A stack of five layers of electrons and holes

Fermions with the Coulomb interaction fill parallel planes, each with density 1/(πr_s²) and a neutralizing background in that plane, with no tunnelling. In Hartree units, we bound the ground-state energy per particle, ε, for d = 0.5, 1 and 2.

Layer | Height z | Charge | r_s | Flavours | Principal masses
1 | 0 | −1 | 0.6 | 2 | 0.5
2 | d | 1 | 0.8 | 2 | 1, 4
3 | 3d | 1 | 1 | 1 | 2, 18
4 | 4d | −1 | 1 | 2 | 1, 9
5 | 5d | −1 | 1 | 4 | 1

Bounds on ε are rounded outwards (lower ones down, upper ones up). Gaps and the trial's gain come from the printed numbers.

A layer with ν flavours has kinetic energy at least t = 1/(ν m r_s²), and its Fermi sea has the exchange energy −8/(3π√ν r_s), with m the masses' geometric mean and exchange reduced by the ellipse. From above, each layer is independently a sea, a polarized sea or a crystal (a polarized determinant of Gaussians on a triangular lattice). Let x be its share of the particles.

Layer | Share x | t | Exchange | Best state | Kinetic | Potential
1 | 400/1057 | 2.7778 | −1.00 | sea | 2.7778 | −1.0004
2 | 225/1057 | 0.3906 | −0.728 | sea | 0.3906 | −0.7283
3 | 144/1057 | 0.1667 | −0.789 | sea | 0.1667 | −0.7889
4 | 144/1057 | 0.1667 | −0.558 | polarized | 0.3333 | −0.7889
5 | 144/1057 | 0.2500 | −0.424 | sea | 0.2500 | −0.4244
So Σxt = 1.2138 and ε ≤ 0.431.

From below (Onsager, Lieb–Narnhofer), smear each charge of layer i, and its background, over a ball of radius Rᵢ, and let zᵢⱼ be the layers' distances. By Newton's theorem that can only lower repulsion, and leaves attraction alone if Rᵢ + Rⱼ ≤ zᵢⱼ. The smeared energy is positive, once the self-energies 3x/(5R) are added. A sheet's potential is −2πn|z|, so unsmearing the backgrounds costs xᵢ⟨|zᵢⱼ + h − h′| − zᵢⱼ⟩/r_s,j² for each ordered pair of layers, h and h′ being heights in their balls. Within a layer that's 18xR/(35r_s²). For hollow shells 3/5 and 18/35 become 1/2 and 2/3.

d = 0.5 | 1 | 2 | 3 | 4 | 5
R | 0.28 | 0.22 | 0.25 | 0.25 | 0.75
R/r_s | 0.47 | 0.28 | 0.25 | 0.25 | 0.75
self-energy | 0.8109 | 0.5805 | 0.3270 | 0.3270 | 0.1090
own background | 0.1514 | 0.0376 | 0.0175 | 0.0175 | 0.0525
Opposite charges about touch for 1–2 (0.28 + 0.22 ≤ 0.5), 3–4 (0.25 + 0.25 ≤ 0.5) and 3–5 (0.25 + 0.75 ≤ 1). The overlap 4–5 (0.25 + 0.75 > 0.5) costs 0.0053. So ε ≥ 1.2138 − 2.1544 − 0.2765 − 0.0053, which certifies −1.223.

d = 1 | 1 | 2 | 3 | 4 | 5
R | 0.5 | 0.5 | 0.5 | 0.5 | 1.02
R/r_s | 0.83 | 0.63 | 0.50 | 0.50 | 1.0
self-energy | 0.4541 | 0.2554 | 0.1635 | 0.1635 | 0.0801
own background | 0.2703 | 0.0855 | 0.0350 | 0.0350 | 0.0715
Opposite charges about touch for 1–2 (0.5 + 0.5 ≤ 1) and 3–4 (0.5 + 0.5 ≤ 1). The overlap 4–5 (0.5 + 1.02 > 1) costs 0.0011. So ε ≥ 1.2138 − 1.1166 − 0.4973 − 0.0011, which certifies −0.402.

d = 2 | 1 | 2 | 3 | 4 | 5
R | 0.65 | 0.86 | 1 | 1 | 1.08
R/r_s | 1.1 | 1.1 | 1.0 | 1.0 | 1.1
self-energy | 0.3493 | 0.1485 | 0.0817 | 0.0817 | 0.0757
own background | 0.3514 | 0.1471 | 0.0701 | 0.0701 | 0.0757
Opposite charges about touch for 3–4 (1 + 1 ≤ 2). The overlap 4–5 costs less than 0.0001. So ε ≥ 1.2138 − 0.7369 − 0.7144 − 0.0001, which certifies −0.238.

ε ≥ | d = 0.5 | d = 1 | d = 2
equal shells | −1.085 (R = 0.25) | −0.384 (R = 0.5) | −0.333 (R = 0.65)
unequal shells | −0.953 | −0.360 | −0.294
unequal balls | −1.223 | −0.402 | −0.238
best gap/0.783, the trial's gain over Σxt | 177% | 101% | 85%